Band gap of a local-pseudopotential model of virtual-crystal Al0.2In0.8Sb in the zincblende structure

The lattice is face-centred cubic (F4̄3m), with a = 6.41 Å. In conventional axes, a primitive cell has Al0.2In0.8 at (0, 0, 0), and Sb at (1/4, 1/4, 1/4). Reciprocal vectors G = (h, j, l) have integer entries that are all even or all odd, and a position τ has phase G·τ = 2π(hτ₁ + jτ₂ + lτ₃).

In eV, an electron has H = 3.66 |k + G|² + V, where |G|² = h² + j² + l², with no spin–orbit coupling and no cutoff on G. V(G) is the mean of w exp(−iG·τ) over the two atoms' positions τ. The model's form factors w vanish except at these G and their images under symmetry:

G | G² | w of Al0.2In0.8 | w of Sb
(1, 1, 1) | 3 | −1.93 | −3.56
(2, 0, 0) | 4 | −1.36 | −2.67
(2, 2, 0) | 8 | 0.38 | −0.27
(3, 1, 1) | 11 | 0.76 | 0.44

The lowest four bands Eₙ(k) are filled. Bound the gap Δ = min E₅(k) − max E₄(k) over the whole zone.

Bounds on V, |k| and the bands are rounded outwards (lower ones down, upper ones up), and scaled squared distances up. Unless stated otherwise, percentages and bounds on Δ come from the printed numbers.

Each species' structure factor gives the Fourier coefficients:

G | count | Σ exp(−iG·τ), Al0.2In0.8 | Σ exp(−iG·τ), Sb | V(G)
(1, 1, 1) | 8 | 1 | i | −0.965 − 1.78i
(2, 0, 0) | 6 | 1 | −1 | 0.655
(2, 2, 0) | 12 | 1 | 1 | 0.055
(3, 1, 1) | 24 | 1 | −i | 0.38 − 0.22i

With their counts, the sizes add up to about 31.3, and subdividing the cell proves V ≥ −14.4. Symmetry and time reversal leave 1/48 of the zone, a polyhedron with corners Γ = (0, 0, 0), L = (1/2, 1/2, 1/2), X = (1, 0, 0), U = (1, 1/4, 1/4), K = (3/4, 3/4, 0) and W = (1, 1/2, 0). There |k| ≤ 1.119, so beyond a cutoff H ≥ d(G) = 3.66(|G| − 1.119)² − 14.4. Once every d exceeds 12, the Ritz matrix minus Σ V|G⟩⟨G|V/(d − 12) over omitted waves (Schur) is a lower matrix, whose levels below 12 eV are lower bounds. Where a coarse search puts the edges, the two matrices give:

waves | next G² | least d | E₄ at Γ | E₅ at Γ
27 | 11 | 3 | ≤ 6.65, no lower bound | ≤ 7.41, no lower bound
59 | 16 | 16 | [6.03, 6.27] | [6.80, 7.06]
137 | 27 | 46 | [6.2140, 6.2238] | [7.0184, 7.0256]
283 | 43 | 94 | [6.219977, 6.220042] | [7.022723, 7.022774]

With 283 waves, the main points of the zone have these levels.

k | levels for V = 0 | lower bands, roughly | E₄ | E₅
Γ | 0, 10.98 (×8) | −3.5, 6.2, 6.2 | [6.21, 6.23] | [7.02, 7.03]
L | 2.75 (×2), 10.07 (×6) | −2.6, 1.9, 5.6 | [5.59, 5.60] | [7.79, 7.80]
X | 3.66 (×2), 7.32 (×4) | −2.2, 1.8, 4.7 | [4.66, 4.67] | [8.16, 8.17]
W | 4.58 (×4), 11.90 (×4) | −2.2, 2.0, 4.1 | [4.29, 4.30] | [10.50, 10.51]
U | 4.12 (×3), 7.78 (×2) | −2.3, 1.9, 3.9 | [4.92, 4.93] | [8.63, 8.64]

In between, H(k) − 3.66|k|² is affine in k. So on a tetrahedron, the top Ritz value in the centre's four valence states is convex, and its corner values bound E₄ from above. For E₅, add to the lower matrix a large multiple of the projector on the centre's four lowest states. That has rank four, so the least eigenvalue μ is still at most E₅. For any point c, μ − 3.66|k − c|² is concave in k, so its least value at the corners bounds the whole cell. With rounded entries, twelve tetrahedra give E₅ ≥ 6.68:

corners (worst 6 cells) | μ there | c | 3.66 × squared distance to c | least difference
Γ, (1/2, 0, 0), (1/2, 1/8, 1/8), (1/2, 1/4, 0) | 6.68, 8.67, 8.93, 9.28 | Γ | 0, 0.92, 1.03, 1.15 | 6.68
Γ, (1/4, 1/4, 1/4), (1/2, 1/8, 1/8), (1/2, 1/4, 0) | 6.70, 7.77, 8.93, 9.32 | Γ | 0, 0.69, 1.03, 1.15 | 6.70
Γ, (1/4, 1/4, 1/4), (3/8, 3/8, 0), (1/2, 1/4, 0) | 6.70, 7.81, 9.05, 9.42 | Γ | 0, 0.69, 1.03, 1.15 | 6.70
(1/2, 1/4, 0), L, K, W | 9.29, 7.07, 8.32, 10.09 | (0.51, 0.51, 0.48) | 1.10, 0.01, 1.27, 1.73 | 7.05
(1/2, 1/4, 0), L, U, W | 9.35, 7.06, 8.26, 10.09 | (0.53, 0.48, 0.48) | 1.05, 0.01, 1.20, 1.66 | 7.05
(1/2, 1/8, 1/8), L, U, (1/2, 1/4, 0) | 8.93, 7.16, 8.34, 9.26 | (0.54, 0.48, 0.48) | 0.93, 0.01, 1.17, 1.05 | 7.15

Conversely, E₄ ≥ 6.219977 at Γ and E₅ ≤ 7.022774 there too, so Δ ≤ 0.802797. The slack is the distance to that, as a share of its size. Now bisect the worst cell repeatedly, each half keeping its parent's bound if that is better. Here the corner values and distances aren't rounded.

tetrahedra | max E₄ ≤ | min E₅ ≥ | Δ ≥ | slack | time
3 + 3 | 9.12 | 6.17 | −2.95 | 467% | 0.3 s
12 + 12 | 7.24 | 6.68 | −0.56 | 170% | 1.9 s
50 + 50 | 6.38 | 6.99 | 0.61 | 24% | 8.8 s
200 + 200 | 6.2248 | 7.0227 | 0.7979 | 0.61% | 35 s
600 + 200 | 6.22012 | 7.02272 | 0.80260 | 0.025% | 47 s

So 0.80260 ≤ Δ ≤ 0.802797 eV in this model. Before rounding, the cutoff's uncertainty in the two levels behind the upper bound makes up 60% of this interval. Discarding the cells whose bounds rule them out puts the maximum within 0.22 of Γ and the minimum within 0.0022 of Γ, up to symmetry. The direct gap at Γ is at most 7.022774 − 6.219977 = 0.802797, and so within 0.000197 of Δ.

Measured from E₄ at Γ, band 5 at three of these points depends on the form factors as follows.

w set to 0 at | Γ | L | X
no shell | [0.79, 0.82] | [1.56, 1.59] | [1.93, 1.96]
G² = 3 | [0.00, 0.01] | [−0.67, −0.66] | [−3.04, −3.03]
G² = 4 | [0.54, 0.55] | [0.82, 0.83] | [1.03, 1.04]
G² = 8 | [0.63, 0.64] | [1.50, 1.51] | [1.94, 1.95]
G² = 11 | [0.00, 0.01] | [0.26, 0.27] | [1.13, 1.14]